Electrons at fillings 1/5, 3/8 and 4/7 of graphene's N = 3 Landau level, near a stronger dielectric

Spin-polarized electrons on the infinite plane are confined to graphene's N = 3 Landau level, with ν particles per flux quantum. Lengths are in magnetic lengths ℓ, and energies in e²/ℓ. A half-space with 3 times the host's permittivity begins at distance 1.5, which gives each unit charge an image −0.5. The pair potential is v(r) = 1/r − 0.5/√(r² + 9), with transform v̂(k) = 2π(1 − 0.5 exp(−3k))/k. The level's form factor is F = 1 − (5/4)x + (1/4)x² − (1/96)x³, with x = k². We bound ε, the least interaction energy per particle less the uniform mean field, in this projected model.

Bounds are rounded outwards: lower ones and their terms down, and upper ones (the trial states' energies) up. Gaps and percentages come from the printed numbers.

The guiding centres Rⱼ have a structure factor s = ⟨|Σⱼ exp(ik·Rⱼ)|²⟩/N ≥ 0, averaged over angles and without the mean density's peak. Write x = k² and [f] = ∫s f exp(−x/2) dx. A particle has on average aₘ = 2ν − 2(−1)ᵐ + [Lₘ] ≥ 0 partners of relative angular momentum m, with Laguerre's Lₘ(x). The statistics make aₘ = 0 for even m. Pairs of holes can't be negative in number either, so aₘ ≥ 8 − 4/ν for odd m. With U = (1 − (5/4)x + (1/4)x² − (1/96)x³)² v̂/(4π), ε = ε₀ + [U]/2, where ε₀ = −½∫U exp(−x/2) dx = −0.25646, rounded down. Since s ≥ 0, any W ≤ U has [W] ≤ [U]. A certificate is a W whose moment the constraints bound from below. Interval arithmetic proves each inequality for all x > 0.

Those are the pair constraints. For three-fermion operators O, ⟨O†O + OO†⟩ ≥ 0 gives matrix conditions on the same unknowns. T2 is for a pair with odd m and a hole with angular momentum j about it, up to some m + j. Its diagonal is aₘ/4 + [ψ] ≥ 1, where ψ = 2(i!/(i + l)!) xˡ Lᵢ⁽ˡ⁾(x)² exp(−x/2), i = min(m, j) and l = |m − j|. T1 is for three particles, up to some total angular momentum, and starts with 3a₁ + a₃ ≥ 16 − 16/(3ν).

ν = 1/5.
W = 0.0725L₀ + 0.0275L₂ + 0.0197L₃ + 0.0387L₄ + 0.0365L₅ + 0.0197L₆ + 0.0044L₇ = 0.219 − 0.6004x + 1.0717x²/2 − 1.0875x³/6 + 0.6707x⁴/24 − 0.2471x⁵/120 + 0.0505x⁶/720 − 0.0044x⁷/5040 ≤ U

x | 0.5 | 1.1 | 2 | 4.4 | 7 | 10.1 | 15
U | 0.1265 | 0.0035 | 0.1194 | 0.0713 | 0.1624 | 1.556 | 1.443
W | 0.0318 | 0.0034 | 0.0972 | 0.0712 | 0.1264 | 1.554 | 0.9015

So [W] = 0.1956 − 0.438ν + 0.0197a₃ + 0.0365a₅ + 0.0044a₇, and ε ≥ −0.25646 + 0.05400 = −0.20246.

ν = 3/8. Use T2 for m = 1 and j = 1, with ψ = 2(1 − x)² exp(−x/2). The optimum with pair constraints alone violates it, with a₁/4 + [ψ] = 0.791.
W = 0.0373L₀ + 0.01085L₁ + 0.015L₂ + 0.0228L₄ + 0.0259L₅ + 0.0143L₆ + 0.0021L₇ + 0.0434ψ = 0.12825 − 0.36205x + 0.6694x²/2 − 0.7097x³/6 + 0.4403x⁴/24 − 0.1558x⁵/120 + 0.029x⁶/720 − 0.0021x⁷/5040 + 0.0434ψ ≤ U

x | 0.5 | 1 | 2 | 5.2 | 7 | 11.8 | 15
U | 0.1265 | 0.0001 | 0.1194 | 0.0092 | 0.1624 | 2.265 | 1.443
W | 0.0341 | −0.0003 | 0.0831 | 0.0090 | 0.1401 | 2.261 | 1.242

So [W] = 0.1445 − 0.2565ν + 0.0259a₅ + 0.0021a₇ + 0.0434(a₁/4 + [ψ] − 1), and ε ≥ −0.25646 + 0.02415 = −0.23231.

ν = 4/7. Use T2 for m = 1 and j = 1, with ψ = 2(1 − x)² exp(−x/2). The optimum with pair constraints alone violates it, with a₁/4 + [ψ] = 0.862.
W = 0.03623L₀ + 0.00961L₁ + 0.01529L₂ + 0.02192L₄ + 0.0246L₅ + 0.01335L₆ + 0.00167L₇ + 0.03844ψ = 0.12267 − 0.34266x + 0.62813x²/2 − 0.65913x³/6 + 0.40362x⁴/24 − 0.13977x⁵/120 + 0.02504x⁶/720 − 0.00167x⁷/5040 + 0.03844ψ ≤ U

x | 0.5 | 1 | 2 | 4 | 5.4 | 7 | 12.6
U | 0.1265 | 0.0001 | 0.1194 | 0.1110 | 0.0022 | 0.1624 | 2.371
W | 0.0321 | −0.0001 | 0.0770 | 0.0896 | 0.0021 | 0.1381 | 2.371

So [W] ≥ 0.02633 + 0.0246(a₅ − 1) + 0.00167(a₇ − 1) + 0.03844(a₁/4 + [ψ] − 1), and ε ≥ −0.25646 + 0.01316 = −0.24330.

Upper bounds come from Hartree–Fock states. Uniform occupation gives νε₀, and each density wave adds its direct energy less its exchange. One crystal that converged poorly is left out.

State | ν = 1/5 | ν = 3/8 | ν = 4/7
uniform occupation | −0.0512 | −0.0961 | −0.1465
stripes | −0.1605 (period 6.4) | −0.1964 (period 6.6) | −0.2166 (period 6.7)
triangular Wigner crystal | −0.1663 | −0.1626 | −0.1940 (of holes)
triangular crystal of 2-particle bubbles | −0.1766 | −0.1881 | −0.2043 (of holes)
triangular crystal of 3-particle bubbles | −0.1388 | −0.2020 | −0.2168 (of holes)
triangular crystal of 4-particle bubbles | – | −0.1929 | −0.2154 (of holes)
triangular crystal of 5-particle bubbles | – | −0.1743 | −0.2074 (of holes)

Optimized lower bounds follow, first from the pair constraints up to a given m, and last with one group of them left out.

Constraints | ν = 1/5 | ν = 3/8 | ν = 4/7 | Time
s ≥ 0 alone | −0.2565 | −0.2565 | −0.2565 | –
m ≤ 1 | −0.2565 | −0.2565 | −0.2565 | 0.2 s
m ≤ 3 | −0.2565 | −0.2565 | −0.2565 | 0.2 s
m ≤ 5 | −0.2384 | −0.2492 | −0.2529 | 0.1 s
m ≤ 7 | −0.2024 | −0.2358 | −0.2451 | 0.09 s
m ≤ 11 | −0.1998 | −0.2346 | −0.2440 | 0.1 s
m ≤ 15 | −0.1996 | −0.2344 | −0.2439 | 0.4 s
m ≤ 19 | −0.1995 | −0.2344 | −0.2439 | 0.4 s
pairs and T1 to 15 | −0.1995 | −0.2314 | −0.2366 | 0.3 s
pairs and T2 to 4 | −0.1995 | −0.2321 | −0.2427 | 0.3 s
pairs and T2 to 10 | −0.1989 | −0.2242 | −0.2357 | 1 s
pairs and T1 to 15 and T2 to 16 | −0.1982 | −0.2224 | −0.2331 | 1.9 s
m ≤ 19 without the statistics' zeros | −0.1996 | −0.2356 | −0.2449 | –
m ≤ 19 without aₘ ≥ 0 | −0.2548 | −0.2552 | −0.2439 | –
m ≤ 19 without hole pairs | – | – | −0.2533 | –

With gaps relative to the best trial state's gain over uniform occupation:
At ν = 1/5, −0.1982 ≤ ε ≤ −0.1766 (17%); T1 and T2 close 5.7% of the gap that pairs leave.
At ν = 3/8, −0.2224 ≤ ε ≤ −0.2020 (19%); T1 and T2 close 37% of the gap that pairs leave.
At ν = 4/7, −0.2331 ≤ ε ≤ −0.2168 (23%); T1 and T2 close 40% of the gap that pairs leave.

The first amplitudes at the relaxations' optima are uncertified, and 0 means under 0.0005.

m | 1 | 3 | 5 | 7
pseudopotential Vₘ | 0.242 | 0.213 | 0.195 | 0.134
ν = 1/5: aₘ with pair constraints | 0.41 | 0 | 0 | 0
with T1 and T2 | 0.37 | 0 | 0 | 0
in the best trial state | 1.00 | 0.004 | 0.04 | 0.20
ν = 3/8: aₘ with pair constraints | 1.92 | 0 | 0 | 1.44
with T1 and T2 | 1.50 | 0.69 | 0.06 | 2.19
in the best trial state | 1.52 | 0.75 | 0.79 | 1.30
ν = 4/7: aₘ with pair constraints | 2.56 | 1.34 | 1.00 | 2.75
with T1 and T2 | 2.28 | 1.73 | 1.30 | 2.75
in the best trial state | 2.18 | 1.78 | 1.92 | 2.28